A lower bound from overlapping impurity models for a 14-site piece of the square lattice in the Hubbard model

The sites, with one orbital each, lie on a square grid:

 1   2   3
 4   5   6   7   8   9
10  11  12      13  14

The 18 nearest-neighbour bonds are 1–2–3, 4–5–6–7–8–9, 10–11–12, 13–14, 1–4, 2–5, 3–6, 4–10, 5–11, 6–12, 8–13 and 9–14. The Hamiltonian is H = −t Σ hᵢⱼ + U Σ nᵢ↑nᵢ↓, where hᵢⱼ = Σσ (c†ᵢσ cⱼσ + h.c.) hops along a bond. Here t = 1 and U = 4, so energies are in units of t.

We bound E₀, the lowest energy of this finite lattice model with 14 electrons, by writing H as small impurity models plus free electrons.

Bounds are rounded outwards (lower ones down, upper ones up). Gaps and their percentages come from the printed numbers.

The one-electron levels are ±2.889, ±2.165, ±1.571, ±1.414, ±0.705 and 0 (four times), so 14 free electrons leave an open shell, with four in the four orbitals at 0. The best determinant found, with Sᶻ = 1, gives −7.720 and a matrix-product state of bond dimension 320 gives E₀ ≤ −8.751. The difference, 1.031, serves as the correlation energy.

Let P be the spin-summed density matrix of free electrons at a temperature τ. For τ = 0.7, the best of seven tried for single sites, the chemical potential is 0.00 and the occupations, each rounded from its full value, are 1.97, 1.91, 1.81, 1.77, 1.46, 1.00 (×4), 0.54, 0.23, 0.19, 0.09 and 0.03. In P, site i is tied to just one other orbital, its bath fᵢ ∝ Σ Pᵢⱼcⱼ over j ≠ i. Since 4n↑n↓ = 2(n − 1)² + 2(n − 1), we take from H, for each site, the two-orbital piece 2(nᵢ − 1)² − vΣσ(c†ᵢσfᵢσ + h.c.), with fᵢ normalized. What remains has no interaction, and the lowest energies of all the parts add up to a lower bound, although the fᵢ overlap. A piece's lowest energy is 1 − √(1 + 4v²). Below, fᵢ is row i of 100P, rounded and without its smallest entries, for the first of the equivalent sites; v is tuned; and the slack is the piece's mean in the symmetry-averaged trial state less its bound.

sites | fᵢ ∝ | v | energy ≥ | slack
1, 10 | 44c₂ + 44c₄ − 10c₁₁ − 9c₆ | 0.52 | −0.4428 | 0.148
2, 11 | 45c₃ + 44c₁ + 35c₅ − 10c₁₀ − 9c₁₂ − 7c₇ | 0.68 | −0.6881 | 0.164
3, 12 | 45c₂ + 41c₆ − 10c₄ − 9c₁₁ − 4c₈ | 0.48 | −0.3863 | 0.145
4 | 44c₁ + 44c₁₀ + 34c₅ − 10c₃ − 10c₁₂ | 0.6 | −0.5621 | 0.153
5 | 35c₂ + 35c₁₁ + 34c₄ + 32c₆ − 3c₈ | 0.54 | −0.4719 | 0.223
6 | 44c₇ + 41c₃ + 41c₁₂ + 32c₅ − 9c₁ − 9c₁₀ − 4c₉ − 4c₁₃ | 0.84 | −0.9551 | 0.207
7 | 47c₈ + 44c₆ − 10c₁₄ − 7c₂ − 7c₁₁ | 0.42 | −0.3060 | 0.122
8 | 47c₇ + 41c₉ + 41c₁₃ − 4c₃ − 4c₁₂ − 3c₅ | 0.68 | −0.6881 | 0.167
9, 13 | 46c₁₄ + 41c₈ − 4c₆ | 0.45 | −0.3454 | 0.142
14 | 46c₉ + 46c₁₃ − 10c₇ | 0.57 | −0.5165 | 0.126

The 14 pieces add up to at least −7.2249. H's one-body matrix less theirs has eigenvalues e = ±1.216, ±0.675, ±0.195, ±0.105, ±0.004, ±0.002 and 0 (twice), and the remainder is Σ e(n − 1) over those orbitals. With 14 electrons Σ e(n − 1) is at least −4.395, so E₀ ≥ −4.395 − 7.2249 = −11.6199. The 14 pieces' slacks add up to 2.196, which is 77% of the 2.8689 between this and the upper bound.

With P unrounded, τ sets how far the baths reach. A piece can also be a bond with its baths (orthogonalized to it and each other), any one-body terms and tuned shares of U. Each bound is found and verified in about 0.1 s for sites and 0.7 s for bonds, and gaps are shares of the correlation energy.

τ | neighbours' share of Σ Pᵢⱼ², i ≠ j | E₀ ≥ from 14 sites | gap | E₀ ≥ from 18 bonds | gap
0.1 | 89% | −12.274 | 342% | −10.893 | 208%
0.2 | 90% | −12.188 | 333% | −10.809 | 200%
0.3 | 91% | −12.010 | 316% | −10.627 | 182%
0.5 | 95% | −11.718 | 288% | −10.282 | 148%
0.7 | 97% | −11.609 | 277% | −10.059 | 127%
1 | 99% | −11.632 | 279% | −9.892 | 111%
2 | 99.8% | −11.901 | 306% | −10.009 | 122%

Without baths, the bounds and gaps are −17.489 (848%) for sites, −15.374 (642%) for bonds, −13.050 (417%) for triples and −11.049 (223%) for connected sets of four. At best, −9.892 ≤ E₀ ≤ −8.751. At other U, the best of those temperatures give:

U | best determinant | E₀ ≤ | τ | E₀ ≥ from sites | gap | τ | E₀ ≥ from bonds | gap
0.5 | −15.9391 | −15.9799 | 0.1 | −16.6219 | 1574% | 0.3 | −16.3792 | 979%
1 | −14.429 | −14.600 | 0.2 | −15.775 | 687% | 0.5 | −15.302 | 411%
2 | −11.642 | −12.205 | 0.3 | −14.221 | 358% | 0.7 | −13.234 | 183%
8 | −4.309 | −5.265 | 2 | −7.876 | 273% | 2 | −6.124 | 90%